Sum-rule bounds on the polarizability of KBe

KBe has a bond of 3.44 Å, with z pointing from K to Be. Ĥ is the Coulomb Hamiltonian of 3 electrons in all 23 def2-SVP orbitals outside a frozen core of 20 electrons, where Hartree–Fock (ROHF) fills 7σ² 8σ¹. Its rounded integrals define a finite-basis problem, not the continuum one. Energies are in Eh, with totals counted from E(ROHF) = −613.626 Eh. The lowest spin-averaged Fock levels are 7σ −0.316 (85% on Be), 8σ −0.056 (83% on K), 9σ 0.029, 3π 0.039 (64% on Be), 10σ 0.070 and 4π 0.088 (67% on K). Percentages are uncertified weights of orbitals on atoms and, below, of vectors in excitations i → a of the ROHF determinant (only the largest are listed).

ψ is the lowest of 1134 ²A₁ states (in C₂v). An excited state n, at ω above it, has strength s = |⟨n|Z|ψ⟩|², where Z sums the electrons' coordinates. Bound α_zz = 2Σs/ω, and likewise α_xx, in atomic units, from the sums m_k = Σsωᵏ, which are expectation values in ψ, and a sharp floor under ω. Bounds are rounded outwards. Widths are taken from the printed bounds; other table entries, intermediate steps and diagnostics use unrounded values.

Z takes ψ into 1133 excited ²A₁ states, as 41% 8σ → 9σ, 31% 8σ → 10σ and 8.0% 7σ → 9σ. The lowest (67% 8σ → 9σ) has ω ≥ Δ = 0.041. Both ψ and Δ come from an untimed diagonalization, and are then verified. The sums are m₀ = 15.9707, m₁ = 1.42224, m₂ = 0.251687 and m₃ = 0.0783027. Putting every ω at Δ gives Unsöld's α_zz ≤ 2m₀/Δ = 31.941/0.041 ≈ 780. The mean is a₁ = m₁/m₀ = 0.089053, so by convexity α_zz ≥ 31.941/0.089053 ≈ 358. With the variance b₁² = m₂/m₀ − a₁² ≈ 0.0078289, the worst case is a 2×2 matrix with elements a₁, b₁ and a* that has one level at Δ. That needs a* = 0.041 + 0.0078289/(0.089053 − 0.041) ≈ 0.2039, so α_zz ≤ 31.941/(0.089053 − 0.0078289/0.2039) ≈ 631. From m₃ the true element is a₂ ≈ 0.3579, and 31.941/(0.089053 − 0.0078289/0.3579) ≈ 475 is a lower bound again. In general the sums through m_2k fix k Lanczos steps, and α_zz = 2m₀/(a₁ − b₁²/(a₂ − b₂²/…)). As the derivatives of 1/ω alternate in sign, this is too low when cut off after a_k (Gauss), and too high when closed by the a* that puts a pole at Δ (Radau):
k | a_k | b_k | a* | α_zz ≥ | ≤ | width/middle
1 | 0.08905 | 0.08848 | 0.2039 | 358 | 631 | 55%
2 | 0.3579 | 0.2563 | 0.4675 | 475 | 603 | 24%
3 | 0.7958 | 0.4296 | 0.6031 | 526 | 591 | 12%
4 | 1.132 | 0.6008 | 0.7235 | 548 | 585 | 6.5%
5 | 1.381 | 0.6414 | 0.6671 | 558 | 580 | 3.9%
6 | 1.315 | 0.7555 | 0.9219 | 564 | 578 | 2.5%
7 | 1.395 | 0.5614 | 0.7070 | 568.9 | 576.1 | 1.3%
8 | 1.168 | 0.6318 | 0.9060 | 571.6 | 575.6 | 0.70%
9 | 1.540 | 0.7039 | 0.8229 | 573.0 | 575.3 | 0.40%

The 9 steps take 13 ms. At k = 2, Gauss puts the rounded strengths 14.66 at 0.063 and 1.31 at 0.384, and Radau 11.40 at 0.041, 4.43 at 0.193 and 0.14 at 0.680. The uncertified spectrum's main lines are 10.3 at 0.042 (67% 8σ → 9σ), 2.26 at 0.098 (29% 8σ → 11σ) and 1.77 at 0.224 (44% 7σ → 9σ). Radau's pole at Δ gives 92% of its bound, and the real level 86% of α_zz. The upper side has 22% of the unrounded slack. The oscillator strengths sum to 2m₁ = 2.84, against 3 active electrons.

X takes ψ into 1010 excited ²B₁ states, as 45% 8σ → 4π, 26% 7σ → 3π and 15% 8σ → 3π. The lowest (87% 8σ → 3π) has ω ≥ Δ = 0.035. Here m₀ = 11.02, so α_xx ≤ 22.04/0.035 ≈ 630, and then:
k | a_k | b_k | a* | α_xx ≥ | ≤ | width/middle
1 | 0.1289 | 0.08898 | 0.1193 | 170 | 353 | 70%
2 | 0.2996 | 0.2644 | 0.4229 | 215 | 316 | 38%
3 | 0.7691 | 0.2671 | 0.2411 | 242 | 288 | 17%
4 | 0.6398 | 0.3895 | 0.4155 | 250 | 276 | 9.9%
5 | 0.9807 | 0.5934 | 0.6580 | 254 | 270 | 6.1%
6 | 1.260 | 0.7225 | 0.9022 | 257 | 268 | 4.2%

By each table's last row, the anisotropy α_zz − α_xx lies in [305.0, 318.3], and its sign is settled at k = 1. The mean, (α_zz + 2α_xx)/3, lies in [362.3, 370.5]. At a frequency ν < 0.041, 2/ω becomes 1/(ω − ν) + 1/(ω + ν). At k = 9, the ν² coefficient of α_zz lies in [281307, 291964], and α_zz(ν) in:
ν | k = 1 | k = 2 | k = 9
0.012 | [365, 687] | [493, 655] | [617.0, 621.2]
0.025 | [389, 987] | [564, 932] | [839, 863]
0.037 | [433, 3271] | [727, 3044] | [2115, 2665]

Changing K–Be from 3.44 Å, with new orbitals:
K–Be | Δ | m₀ | a₁ | b₁ | α_zz at k = 1 | at k = 9
3.00 Å | 0.039 | 15.58 | 0.09080 | 0.0969 | [343, 648] | [577.5, 579.7]
4.00 Å | 0.047 | 15.50 | 0.09209 | 0.0847 | [336, 542] | [504.8, 506.0]
4.60 Å | 0.053 | 14.73 | 0.09624 | 0.0829 | [306, 462] | [440.80, 441.29]
5.50 Å | 0.058 | 13.97 | 0.1009 | 0.0802 | [276, 400] | [388.58, 388.73]

So α_zz falls at each step from 3.00 Å to 5.50 Å.